Weighted clusters for the transverse-field Ising ferromagnet on a six-coordinated tetragonal net, J = (−1, −1, −1), h = 2.5

Spins 1/2 with Pauli matrices X, Y, Z sit on an infinite six-coordinated tetragonal net. Its 3D cell has four sites (A1 to A4), and A4(0,0,−1) is A4 shifted by (0,0,−1) cells. Each cell's twelve bonds form three symmetry classes:
class 1, J₁ = −1: A1–A2, A1–A3, A2–A4(0,0,−1), A3–A4 (making chains)
class 2, J₂ = −1: A1–A4(0,−1,0), A1–A4(0,−1,−1), A2–A3(1,0,0), A2–A3(1,0,−1) (making chains)
class 3, J₃ = −1: A1–A1(0,0,1), A2–A2(0,0,1), A3–A3(0,0,1), A4–A4(0,0,1) (making chains)
H = Σ J ZᵢZⱼ − h Σ Xᵢ counts each bond once, with h = 2.5. Bound the ground-state energy per site, e.

Bounds are rounded outwards (lower ones down, upper ones up). Gaps and percentages come from the printed numbers.

Let z₁, z₂, z₃ be the means of ⟨ZZ⟩ over each class and x that of ⟨X⟩ over the sites. Then e = −z₁ − z₂ − z₃ − 2.5 x. A site's X term anticommutes with its half of its bonds, of norm 3. Their squares add, so e ≥ −√(2.5² + 3²) ≥ −3.9052.

Any state bounds e from above. These repeat a unit along the given cell vectors, perhaps with commuting or disjoint gates on top, so that interval arithmetic can evaluate them on the infinite lattice.
optimized unit | repeated by | e ≤
four unentangled spins | (1,0,0) (0,1,0) (0,0,1) | −3.5208
four spins with 12 commuting gates exp(−iθSᶻSᶻ), one a bond, in local axes | (1,0,0) (0,1,0) (0,0,1) | −3.5254
one 16-site cluster | (1,0,0) (0,1,1) (0,0,4) | −3.5237
one 16-site cluster joined by four 4-site gates | (1,0,0) (0,1,1) (0,0,4) | −3.5251

For Anderson's cluster bound, spread one cell's total couplings, −4 for z₁, −4 for z₂, −4 for z₃ and −10 for x, over the matching terms in a cluster, to make an operator W. Averaged over its symmetry copies, ⟨W⟩ = 4e in the ground state, so e ≥ λ/4 for its lowest eigenvalue λ. The weights can be tuned, and other terms added with weights that cancel over equivalent places, since neither changes that average. These are five of 36 clusters tried with tuned weights, each the best trade-off of bound and simplicity in its size range, except III, picked as a weaker contrast:
I, A1 with its six neighbours: A1, A4(0,−1,0), A4(0,−1,−1), A1(0,0,1), A1(0,0,−1), A2, A3
II, A1 with its six neighbours and two further sites: A1, A4(0,−1,0), A4(0,−1,−1), A1(0,0,1), A1(0,0,−1), A2, A3, A2(0,−1,0), A3(0,−1,0)
III, a class-3 bond with five of its nine neighbours and two further sites: A1, A1(0,0,1), A4(0,−1,0), A4(0,−1,1), A4(0,−1,−1), A1(0,0,−1), A1(0,0,2), A3(0,0,−1), A2(0,0,2)
IV, a triangle with eight of its ten neighbours: A1, A1(0,0,1), A4(0,−1,0), A4(0,−1,1), A4(0,−1,−1), A1(0,0,−1), A1(0,0,2), A3, A2(0,0,1), A2, A3(0,0,1)
V, a triangle with eight of its ten neighbours and two further sites: A1, A1(0,0,1), A4(0,−1,0), A4(0,−1,1), A4(0,−1,−1), A1(0,0,−1), A1(0,0,2), A3, A2(0,0,1), A2, A3(0,0,1), A3(0,0,−1), A2(0,0,2)

The table has certified lower bounds on e, with the number of free weights in brackets. The gap is from a row's best bound to the best trial state's energy, relative to that energy's magnitude, 3.5254.
cluster | sites | bonds by class | equal weights | tuned weights | added pair terms | added three-site terms | gap | seconds
I | 7 | 2+4+3 | −3.6423 | −3.5364 (5) | −3.5355 (9) | −3.5353 (23) | 0.28% | 0.4
II | 9 | 4+4+3 | −3.7358 | −3.5314 (7) | −3.5295 (25) | −3.5292 (95) | 0.11% | 7
III | 9 | 2+6+5 | −3.5724 | −3.5487 (8) | −3.5461 (22) | −3.5457 (92) | 0.58% | 2
IV | 11 | 4+6+7 | −3.6153 | −3.5291 (11) | −3.5269 (44) | not run | 0.043% | 7
V | 13 | 6+6+9 | −3.6007 | −3.5286 (14) | −3.5265 (72) | not run | 0.031% | 59
On V, tuned weights close 96% of the gap from −3.6007 and added pair terms 2.8%. The 7 sites of I beat the 9 of III by 0.0104.

Number the sites of I from 1 to 7. Each row's terms share its weight evenly.
for | terms | equal weight | mean in a ground state of that W | tuned weight
z₁ | 1–6, 1–7 | −4 | 0.773 | −4
z₂ | 1–2, 1–3 | −2 | 0.849 | −3.8
z₂ | 2–4, 3–5 | −2 | 0.738 | −0.2
z₃ | 1–4, 1–5 | −8/3 | 0.793 | −3.8
z₃ | 2–3 | −4/3 | 0.791 | −0.2
x | 1 | −10/7 | 0.251 | −5
x | 2, 3 | −20/7 | 0.476 | −1.8
x | 4, 5 | −20/7 | 0.579 | −1.6
x | 6, 7 | −20/7 | 0.618 | −1.6
Equal weights let x be 0.251 on site 1 but 0.618 on the equivalent site 6. Tuning gives these two terms the weights −5.0 and −0.80, and both means become 0.448 in a mixture of the tuned W's lowest states. With these rounded weights, interval Cholesky factorization proves W ≥ −14.1455, so e ≥ −3.5364.

The best lower bound is the table's entry for V with added pair terms, whose certificate isn't printed. So −3.5265 ≤ e ≤ −3.5254. Quantum Monte Carlo on 768 sites at temperature 1/10 gives an uncertified −3.5257 ± 0.0006.

Retuning cluster IV, without added terms, at other values of h gives these bounds, beside its uncertified means:
h | e ≥ | z₁ | z₂ | z₃ | x
1 | −3.0836 | 0.97 | 0.97 | 0.97 | 0.17
1.5 | −3.1885 | 0.94 | 0.94 | 0.94 | 0.25
2 | −3.3365 | 0.89 | 0.89 | 0.89 | 0.34
3 | −3.7697 | 0.73 | 0.72 | 0.72 | 0.53
3.5 | −4.0645 | 0.60 | 0.60 | 0.59 | 0.65
4.5 | −4.8223 | 0.34 | 0.34 | 0.33 | 0.85
Used as a trial state at another h, the original ground state has energy e + (−x)(h − 2.5), which can't be below that row's bound. Since e ≤ −3.5254, h = 3 gives x ≤ (−3.7697 + 3.5254)/(−0.5) ≤ 0.489 and h = 2 gives x ≥ (−3.3365 + 3.5254)/0.5 ≥ 0.377.